Gap of a frustration-free condensate with 5 modes

N bosons with annihilators a, b, c, d, e have the Hamiltonian H/N, where H = B₁†B₁ + 2B₂†B₂ + B₃†B₃ + B₄†B₄ + B₅†B₅ + B₆†B₆ and
B₁ = ac − b²
B₂ = ad − bc
B₃ = ae − 2bd
B₄ = bd − c²
B₅ = be − 2cd
B₆ = ce − 2d²
Bound the least nonzero level Δ as N → ∞.

All bounds are rounded outwards (lower ones down, upper ones up). The percentage width comes from the printed bounds.

H is a sum of positive terms hᵢⱼ, one for each pair of particles. On monomials in the creation operators it acts by differentiation, and is an integer matrix. It conserves n(b) + 2n(c) + 3n(d) + 4n(e). Two particles: H = [[1,−2], [−1,2]] on ac,b²; H = [[2,−2], [−2,2]] on ad,bc; H = [[1,−2,0], [−2,5,−2], [0,−1,2]] on ae,bd,c²; H = [[1,−2], [−2,4]] on be,cd; H = [[1,−4], [−2,8]] on ce,d²; and H = 0 on any other pair. So a pair term has norm 9.

Upper bounds. A condensate φ on which every B vanishes has zero energy. Move one boson to an eigenvector of the weighted sum of ∇B∇Bᵀ/|φ|². That state is an eigenstate of H/N up to an error of order 1/√N, so each nonzero eigenvalue x is at least Δ. A search for condensates with low x gave these examples. By amplitudes a:b:c:d:e,
1:0:0:0:0 has [[0,0,0,0,0], [0,0,0,0,0], [0,0,1,0,0], [0,0,0,2,0], [0,0,0,0,1]], x²(x − 1)²(x − 2) = 0, so Δ ≤ 1.
0:0:0:0:1 has [[1,0,0,0,0], [0,1,0,0,0], [0,0,1,0,0], [0,0,0,0,0], [0,0,0,0,0]], x²(x − 1)³ = 0, so Δ ≤ 1.
1:2:4:8:32 has [[1168,−592,−28,−112,32], [−592,1392,−564,−184,48], [−28,−564,1353,−916,96], [−112,−184,−916,1110,−148], [32,48,96,−148,21]]/1109, so Δ ≤ 0.8194.
1:1:1:1:2 has [[7,−8,−1,−2,2], [−8,15,−6,−1,0], [−1,−6,15,−8,0], [−2,−1,−8,27,−8], [2,0,0,−8,3]]/8, x²(128x³ − 1072x² + 2776x − 2205) = 0, so Δ ≤ 1.553.

Lower bounds. H² sums products of pair terms that coincide (≥ 0), share one particle (T) or are disjoint (R ≥ 0). If T + tR ≥ κH for n particles and some fixed t, averaging over the n-subsets of N particles gives T + tR(n − 3)/(N − 3) ≥ κH(N − 2)/(n − 2). For large N the left side is at most H², so Δ ≥ κ/(n − 2). For n = 3, κ is the least generalized eigenvalue away from the zero mode. On the classes of connected states on which H acts, leaving out repeated spectra:
a²c,ab²: H = [[2,−2], [−2,2]], T = [[2,−2], [−2,2]], κ = 1
a²d,abc,b³: H = [[4,−2,0], [−4,3,−6], [0,−1,6]], T = [[8,−6,12], [−12,12,−36], [4,−6,24]], κ² − 6κ + 6 = 0, κ = 3 − √3
a²e,abd,ac²,b²c: H = [[2,−2,0,0], [−4,7,−2,−4], [0,−1,4,−2], [0,−2,−2,6]], T = [[2,−6,0,8], [−12,28,0,−32], [0,0,10,−10], [8,−16,−10,26]], 5κ³ − 36κ² + 39κ + 40 = 0, κ = −0.6288
abe,acd,b²d,bc²: H = [[2,−2,−4,0], [−2,7,−2,−4], [−2,−1,12,−2], [0,−2,−2,6]], T = [[6,−4,−28,12], [−4,32,−16,−32], [−14,−8,90,−18], [6,−16,−18,26]], 11κ³ − 148κ² + 515κ − 184 = 0, κ = 0.4024
ace,ad²,b²e,bcd,c³: H = [[3,−4,−2,−2,0], [−2,12,0,−2,0], [−1,0,4,−2,0], [−2,−4,−4,11,−6], [0,0,0,−1,6]], T = [[6,−16,0,−4,0], [−8,72,12,−34,12], [0,12,10,−18,12], [−4,−68,−36,88,−60], [0,4,4,−10,24]], 11κ⁴ − 185κ³ + 944κ² − 1738κ + 868 = 0, κ = 0.7851
ade,bce,bd²,c²d: H = [[3,−2,−4,0], [−2,4,−4,−4], [−2,−2,18,−2], [0,−2,−2,10]], T = [[8,2,−52,12], [2,14,−36,−28], [−26,−18,210,−34], [6,−14,−34,66]], 14κ³ − 261κ² + 1177κ − 578 = 0, κ = 0.5581
ae²,bde,c²e,cd²: H = [[2,−2,0,0], [−4,6,−2,−4], [0,−1,4,−4], [0,−2,−4,16]], T = [[2,−4,0,8], [−8,18,10,−60], [0,5,10,−40], [8,−30,−40,168]], 3κ³ − 35κ² + 29κ + 15 = 0, κ = −0.3579
be²,cde,d³: H = [[2,−2,0], [−4,5,−12], [0,−2,24]], T = [[2,−4,24], [−8,28,−240], [8,−40,384]], κ² − 17κ + 12 = 0, κ = (17 − √241)/2
That proves nothing.
For n = 4, t = 1, κ is the least generalized eigenvalue away from the zero mode. On the worst classes of connected states on which H acts, leaving out repeated spectra:
a³e,a²bd,a²c²,ab²c,b⁴: H = [[3,−2,0,0,0], [−6,9,−2,−4,0], [0,−1,6,−2,0], [0,−4,−4,7,−12], [0,0,0,−1,12]], T + R = [[6,−12,0,8,0], [−36,64,0,−44,48], [0,0,28,−16,24], [24,−44,−32,60,−192], [0,4,4,−16,120]], 7κ⁴ − 155κ³ + 1022κ² − 1784κ − 1312 = 0, κ = −0.5484
a²be,a²cd,ab²d,abc²,b³c: H = [[3,−2,−4,0,0], [−2,10,−2,−4,0], [−4,−2,14,−2,−6], [0,−4,−2,8,−6], [0,0,−2,−2,12]], T + R = [[14,−8,−40,12,24], [−8,82,−26,−52,36], [−40,−26,156,−10,−120], [12,−52,−10,68,−90], [8,12,−40,−30,126]], 67κ⁴ − 2037κ³ + 20393κ² − 71953κ + 43918 = 0, κ = 0.7632
the 8 states connected to a²e²: κ = 0.2030
ae³,bde²,c²e²,cd²e,d⁴: H = [[3,−2,0,0,0], [−6,7,−2,−4,0], [0,−1,6,−4,0], [0,−4,−8,17,−24], [0,0,0,−2,48]], T + R = [[6,−8,0,8,0], [−24,38,20,−68,96], [0,10,28,−52,96], [24,−68,−104,264,−1344], [0,8,16,−112,1920]], κ⁴ − 55κ³ + 616κ² − 1228κ − 160 = 0, κ = −0.1227
That proves nothing.

Lower bounds on Δ as n grows. Knabe's version uses only the n-particle gap ε and the pair term's norm, and the other columns are κ/(n − 2):
n | largest matrix | gap ε of H ≥ | Knabe (ε − 9)/(n − 2) | t = 0 | t = 1 | t = 100 | seconds
3 | 5 | 2.438 | none | fails (≈ −0.63) | fails (≈ −0.63) | fails (≈ −0.63) | 0.03
4 | 8 | 3 | none | fails (≈ −0.28) | fails (≈ −0.27) | fails (≈ −0.25) | 0.05
5 | 12 | 3.582 | none | fails (≈ −0.079) | fails (≈ −0.068) | fails (≈ −0.046) | 0.06
7 | 24 | 4.885 | none | 0.161 | 0.172 | 0.188 | 0.2
10 | 55 | 7.111 | none | 0.299 | 0.366 | 0.376 | 0.4
15 | 150 | 10.74 | 0.133 | 0.420 | 0.508 | 0.538 | 2

So 0.538 ≤ Δ ≤ 0.8194, a width of 34% of the upper bound. A worst state (uncertified) at n = 15, t = 100 has mean composition 91:3:≈0:1:5%, against 0.1:0.4:1.4:5.8:92.3% for the best condensate above.